Order of two Bloch levels at Γ in a hexagonal lattice with space group P6̄2c

A particle in the infinite continuum has H = −∇² + V, with

V = 0.1 C₁ − 0.2 C₂ + 0.1 C₃ + 0.1 C₄
C₁ = cos x + cos y + cos(x − y)
C₂ = cos 2z
C₃ = [sin x − sin y − sin(x − y)] sin z
C₄ = sin(2x − y) − sin(x − 2y) − sin(x + y)

The coordinates are the phases bᵢ·r of the cell's reciprocal basis, so ∇² = ∂x² + ∂x∂y + ∂y² + 0.25∂z², with energies in units of ħ²b₁²/2m. Reciprocal vectors G = (h, j, l) have integer entries, and |G|² = h² + hj + j² + 0.25l².

At Bloch vector k = (0, 0, 0), sector A is odd under (x, y, z) → (y, x, z + π) and (x − y, −y, −z). Sector B is even under (x − y, −y, −z), and odd under (−x, −x + y, z + π). Bound their lowest levels, E_A and E_B, and Δ = E_B − E_A.

Bounds are rounded outwards (lower ones down, upper ones up), and each term in a sum's upper bound is rounded up. Percentages, and bounds on Δ for this V, come from the printed numbers.

Term by term V ≥ −(0.1×3 + 0.2×1 + 0.1×3 + 0.1×3) = −1.1, and subdividing the cell proves V ≥ v = −0.483.

Sector A has symmetrized waves of kinetic energy 0.25, 1, 1.25, …, of which six are needed.

function | kinetic energy t | mean square
f₁ = sin z | 0.25 | 1/2
f₂ = sin x − sin y − sin(x − y) | 1 | 3/2
f₃ = [cos x + cos y + cos(x − y)] sin z | 1.25 | 3/4
f₄ = [sin x − sin y − sin(x − y)] cos 2z | 2 | 3/4
f₅ = sin 3z | 2.25 | 1/2
f₆ = [sin(2x − y) − sin(x − 2y) − sin(x + y)] sin z | 3.25 | 3/4

C₁f₁ = f₃
C₂f₁ = −(1/2) f₁ + (1/2) f₅
C₃f₁ = (1/2) f₂ − (1/2) f₄
C₄f₁ = f₆
Vf₁ = 0.1 f₁ + 0.05 f₂ + 0.1 f₃ − 0.05 f₄ − 0.1 f₅ + 0.1 f₆

So f₁ has energy θ = 0.25 + 0.1 = 0.35, and squared couplings (after normalization) w₂ = 0.05²×3 = 0.0075, w₃ = 0.1²×(3/2) = 0.015, w₄ = 0.05²×(3/2) = 0.00375, w₅ = 0.1² = 0.01 and w₆ = 0.1²×(3/2) = 0.015. Orthogonal to f₁, H ≥ t + v ≥ 1 − 0.483 = 0.517. By the Schur complement, any E below 0.517 with Σ w/(t + v − E) ≤ θ − E is a lower bound. At E = 0.272 the sum is 0.0075/0.245 + 0.015/0.495 + 0.00375/1.245 + 0.01/1.495 + 0.015/2.495 ≤ 0.0307 + 0.0304 + 0.0031 + 0.0067 + 0.0061 = 0.0770, and θ − E = 0.078, so E_A ≥ 0.272. Temple's inequality, with variance Σw = 0.05125 and the second level at least 0.517, gives 0.35 − 0.05125/0.167 ≥ 0.043. V averages 0.2 in f₃, so f₁ + u f₃ has energy (0.35 + 0.3 u + 2.175 u²)/(1 + 1.5 u²), and u = −0.09 gives E_A ≤ 0.337.

Sector B starts at t = 0.25, 1.25, 2, …, of which five are needed.

function | t | mean square
g₁ = cos z | 0.25 | 1/2
g₂ = [cos x + cos y + cos(x − y)] cos z | 1.25 | 3/4
g₃ = [sin x − sin y − sin(x − y)] sin 2z | 2 | 3/4
g₄ = cos 3z | 2.25 | 1/2
g₅ = [sin(2x − y) − sin(x − 2y) − sin(x + y)] cos z | 3.25 | 3/4

C₁g₁ = g₂
C₂g₁ = (1/2) g₁ + (1/2) g₄
C₃g₁ = (1/2) g₃
C₄g₁ = g₅
Vg₁ = −0.1 g₁ + 0.1 g₂ + 0.05 g₃ − 0.1 g₄ + 0.1 g₅

Here θ = 0.25 − 0.1 = 0.15, and w₂ = 0.1²×(3/2) = 0.015, w₃ = 0.05²×(3/2) = 0.00375, w₄ = 0.1² = 0.01 and w₅ = 0.1²×(3/2) = 0.015. E must stay below 1.25 − 0.483 = 0.767. At E = 0.112 the sum is 0.015/0.655 + 0.00375/1.405 + 0.01/1.655 + 0.015/2.655 ≤ 0.0230 + 0.0027 + 0.0061 + 0.0057 = 0.0375, and θ − E = 0.038, so E_B ≥ 0.112. Temple's inequality, with variance Σw = 0.04375, gives 0.15 − 0.04375/0.617 ≥ 0.079. V averages 0 in g₂, so g₁ + u g₂ has energy (0.15 + 0.3 u + 1.875 u²)/(1 + 1.5 u²), and u = −0.09 gives E_B ≤ 0.137.

So far −0.225 ≤ Δ ≤ −0.135, which already puts B lower. Now let P project on a sector's n functions of least kinetic energy, listed above or not. Ritz's upper bound ignores the rest. Schur's lower bound keeps the couplings to them, but lowers V to −0.483 among them. Aronszajn's lowers W = V + 0.483 ≥ 0 to WP(PWP)⁻¹PW, and also bounds the second level, which Temple's inequality needs.

sector | n | Ritz (upper) | Schur | Aronszajn | Temple | (upper − best lower)/splitting | time
A | 1 | 0.350 | 0.273 | 0.280 | 0.092 | 38% | 4 ms
A | 3 | 0.322 | 0.306 | 0.307 | 0.272 | 8.1% | 4 ms
A | 8 | 0.31027 | 0.31013 | 0.31013 | 0.30914 | 0.075% | 4 ms
A | 18 | 0.310170 | 0.310147 | 0.310147 | 0.309901 | 0.012% | 4 ms
A | 43 | 0.31014893 | 0.31014891 | 0.31014891 | 0.31014875 | 1.1×10⁻⁵% | 7 ms
B | 1 | 0.150 | 0.112 | 0.115 | 0.084 | 19% | 3 ms
B | 3 | 0.135 | 0.122 | 0.122 | 0.111 | 7.0% | 3 ms
B | 7 | 0.124616 | 0.124550 | 0.124551 | 0.124306 | 0.035% | 3 ms
B | 17 | 0.1245593 | 0.1245549 | 0.1245549 | 0.1245276 | 0.0024% | 4 ms
B | 41 | 0.12455518 | 0.12455517 | 0.12455517 | 0.12455512 | 5.4×10⁻⁶% | 6 ms

Hence −0.18559376 ≤ Δ ≤ −0.18559373, and B is lower. Among all the levels at this k (uncertified), E_A is band 3 and E_B is band 2.

First-order perturbation theory gives Δ = −0.2. Second order gives 0.35 − 0.0075/0.75 − 0.015/1 − 0.00375/1.75 − 0.01/2 − 0.015/3 ≈ 0.31286 for A, which is provably too high, by about 1.5% of |Δ|. For B it gives 0.15 − 0.015/1 − 0.00375/1.75 − 0.01/2 − 0.015/3 ≈ 0.12286, which is provably too low, by about 0.91% of |Δ|.

By Hellmann–Feynman, ⟨C⟩ is a level's slope in that term's amplitude. The means in the converged states are uncertified, and the last column is proved.

term | mean in f₁ | in state A | in g₁ | in state B | Δ without the term
C₁ | 0 | −0.29 | 0 | −0.26 | [−0.190, −0.189]
C₂ | −1/2 | −0.44 | 1/2 | 0.54 | [0.0130, 0.0131]
C₃ | 0 | −0.32 | 0 | −0.05 | [−0.200, −0.199]
C₄ | 0 | −0.09 | 0 | −0.10 | [−0.186, −0.185]

Removing C₂ reverses the order.